The saturation field of the spin-(1, 1, 3/2) Heisenberg strip of corner-sharing triangles with pendant spins

Each cell n ∈ ℤ has spins aₙ, bₙ and cₙ of lengths 1, 1 and 3/2 (ħ = 1), and

H = H₀ − h Sᶻ_total, with H₀ = Σₙ [−aₙ·bₙ − bₙ·aₙ₊₁ + aₙ·aₙ₊₁ + bₙ·cₙ].

Bracket h_sat, the least h at which the polarized state is a ground state.

Bounds and percentage ranges are rounded outwards (lower ends down, upper ends up). Excesses come from the printed numbers.

The polarized state has ⟨H₀⟩ = −2 × 1 + 1 + 3/2 = 0.5 per cell. A magnon (one spin lowered by a step) of momentum k costs an eigenvalue of h + T, where the Hermitian matrix T has

T_aa = 2 cos k, T_bb = 0.5, T_cc = −1, T_ab = −(1 + e^(−ik)), T_ac = 0, T_bc = 0.5√6.

With u = cos k, det(h + T) = (h − 2)(h² + 2uh + 1.5h + u − 1). The largest root in h is the same at every k (a flat band). Below it a magnon lowers the energy, so h_sat ≥ h₁ = 2.

For each spin let ν = s − Sᶻ and β = S⁺/√(2s). Then, summing the quadratic form over sites, H = const + β†(h + T)β + V, with

V = Σₙ [−ν(aₙ)ν(bₙ) − ν(bₙ)ν(aₙ₊₁) + ν(aₙ)ν(aₙ₊₁) + ν(bₙ)ν(cₙ) + h ν(aₙ)(ν(aₙ) − 1)/2 + (h + 0.5) ν(bₙ)(ν(bₙ) − 1)/2 + (h − 1) ν(cₙ)(ν(cₙ) − 1)/3].

At h = 2, with |A|² = A†A, β†(h + T)β = Σₙ [(1/12) |3b⁺ₙ + 2c⁺ₙ|² + (1/2) |a⁺ₙ − b⁺ₙ + a⁺ₙ₊₁|²]. Magnons attract through ν(aₙ)ν(bₙ) and ν(bₙ)ν(aₙ₊₁), so h₁ might not suffice.

N magnons that change H₀ by E prove h_sat ≥ −E/N. A site named twice is lowered twice. Each row below limits the span from the first magnon to the last, in sites ordered a₁, b₁, c₁, a₂, …, which cramps the larger N.

N | greatest span | states | momentum | mean span | h_sat ≥ | above h₁?
2 | 48 | 147 | π | 2.4 | 2.0613 | yes
3 | 24 | 973 | π | 9.3 | 2.0441 | yes
4 | 12 | 1314 | π | 7.0 | 2.0144 | yes
5 | 8 | 1234 | π | 6.1 | 1.8377 | no
6 | 6 | 820 | 0 | 4.7 | 1.5848 | no

The two magnons favour a₁c₁ (15%), c₁a₂ (15%) and a₁b₁ (14%), with the rest spread over other configurations.

From above, H is the sum of the translates of

K = −a₁·b₁ − b₁·a₂ + a₁·a₂ + b₁·c₁ − h[(1/2) (aᶻ₁ + aᶻ₂) + bᶻ₁ + cᶻ₁],

whose polarized state lies below all its states with 1, 2, 3 and 4 magnons beyond h ≈ 2.000, 2.1391, 1.839 and 1.667 respectively (no larger number needs more than the highest of these), so h_sat ≤ 2.140. Longer runs of sites, and added terms that cancel between translates, give these upper bounds:

best cluster tried of each length | equal shares | best terms added | excess over 2.0613 | time
a₁…a₂ | 2.140 | 2.140 | 3.8% | 0.08 s
c₁…a₃ | 3.077 | 2.121 | 2.9% | 0.3 s
a₁…c₂ | 2.595 | 2.107 | 2.2% | 3 s

So 2.0613 ≤ h_sat ≤ 2.107, which exceeds h₁ by 3.0 to 5.4%. The lower bound comes from the row with N = 2 and greatest span 48, and the upper from the row a₁…c₂, by separate certificates that are not printed.

With coupling g on aₙ·aₙ₊₁ + bₙ·cₙ, the cluster a₁…c₂ confirms each h₁ as h_sat to 0.00001:

g | h₁ | reached at
0.25 | (−27 + √1177)/16 ≈ 0.4567 | k = 0
0.5 | (−11 + √345)/8 ≈ 0.9468 | k = 0
1.5 | 4 | k = π
2 | 6 | k = π
3 | 10 | k = π